Frustrating spins 5/2 on a square bipyramid

All 6 sites have spin s = 5/2. H = Σ J Sᵢ·Sⱼ over 12 bonds:
J = 1 on 1–2, 1–4, 1–5, 1–6, 2–3, 3–4, 3–5, 3–6
J = −1 on 4–5, 4–6
J = x on 2–5, 2–6
As x rises from 0, bound the first point x* at which the ground state's total spin changes.

Bounds are rounded outwards (lower ones down, upper ones up), and the intercepts and slopes of the states' lines are rounded up. Percentages come from the printed bounds.

Write H = A + xB. For x ≤ 0, Lieb–Mattis applies to the sublattices {1,3} and {2,4,5,6}, of spins 2×5/2 = 5 and 4×5/2 = 10, so S = 5. Let E be the lowest energy with S = 5, and F that of the other 15 sectors. Certified diagonalization (0.5 s) gives, at x = 0:
S | multiplets | energy ≥ | slope ⟨B⟩ ≤
1 | 315 | −47.501 | −10.166
2 | 475 | −52.501 | −5.499
3 | 575 | −57.501 | −0.166
4 | 609 | −62.501 | 5.834
5 | 581 | −67.501 | 12.501
6 | 505 | −61.501 | 12.501
7 | 405 | −54.501 | 12.501
8 | 300 | −46.501 | 12.501
The 8 sectors left out have energy ≥ −42.501.

Split B into solvable pieces, with S(…) summing spins:
  S₂·S(5,6) ≥ −(5/2)×(5 + 1) = −15
So B ≥ −15. By Weyl, F ≥ −62.501 − 15x while E's state at x = 0 gives E ≤ −67.499 + 12.501x, so x* ≥ 4.998/27.501 ≥ 0.181.

E and F are concave, so they lie above their chords and below their states' lines ⟨A⟩ + x⟨B⟩. The spin holds while one of E's lines is under F's chords, and has changed once one of F's lines is under E's chords. A coarse scan first finds the spin changed at x = 1, so start there.
x = 1: E ≥ −55.001 with line −67.499 + 12.501x, and F ≥ −58.618 (S = 2) with line −52.131 − 6.486x.
  −67.499 + 12.501x minus F's chord is −4.998 at 0 and 3.62 at 1, so x* ≥ 1×4.998/8.618 ≥ 0.57.
  S = 4's line from x = 0, −62.499 + 5.834x, minus E's chord is 5.002 at 0 and −1.664 at 1, so x* ≤ 1×5.002/6.666 ≤ 0.76.
x = 0.7: E ≥ −58.751 with line −67.499 + 12.501x, and F ≥ −58.648 (S = 4) with line −62.356 + 5.3x.
  [0, 0.7] is safe: at worst, at 0.7, −58.748 < −58.648.
  −67.499 + 12.501x minus F's chord is −0.1003 at 0.7 and 3.62 at 1, so x* ≥ 0.7 + 0.3×0.1003/3.7203 ≥ 0.7080.
  −62.356 + 5.3x minus E's chord is 0.105 at 0.7 and −2.055 at 1, so x* ≤ 0.7 + 0.3×0.105/2.16 ≤ 0.7146.
x = 0.718: E ≥ −58.5251 with line −67.4999 + 12.5001x, and F ≥ −58.5518 (S = 4) with line −62.352 + 5.2929x.
  −67.4999 + 12.5001x minus F's chord is −0.10183 at 0.7 and 0.0269718 at 0.718, so x* ≥ 0.7 + 0.018×0.10183/0.1288018 ≥ 0.7142.
  −62.352 + 5.2929x minus E's chord is 0.10403 at 0.7 and −0.0265978 at 0.718, so x* ≤ 0.7 + 0.018×0.10403/0.1306278 ≤ 0.7144.

So 0.7142 ≤ x* ≤ 0.7144. The width is 0.028% of the lower end, and Weyl's bound reached 25% of that end. To first order in x, S = 4 would cross at (−62.501 + 67.501)/(12.501 − 5.834) ≈ 0.750. Classical spins start to cant near 0.714. Further diagonalization finds a ground state with S = 4 at x = 0.716; S = 2 at x = 1; S = 0 at x = 1.5, 2, 3, 5 and 10.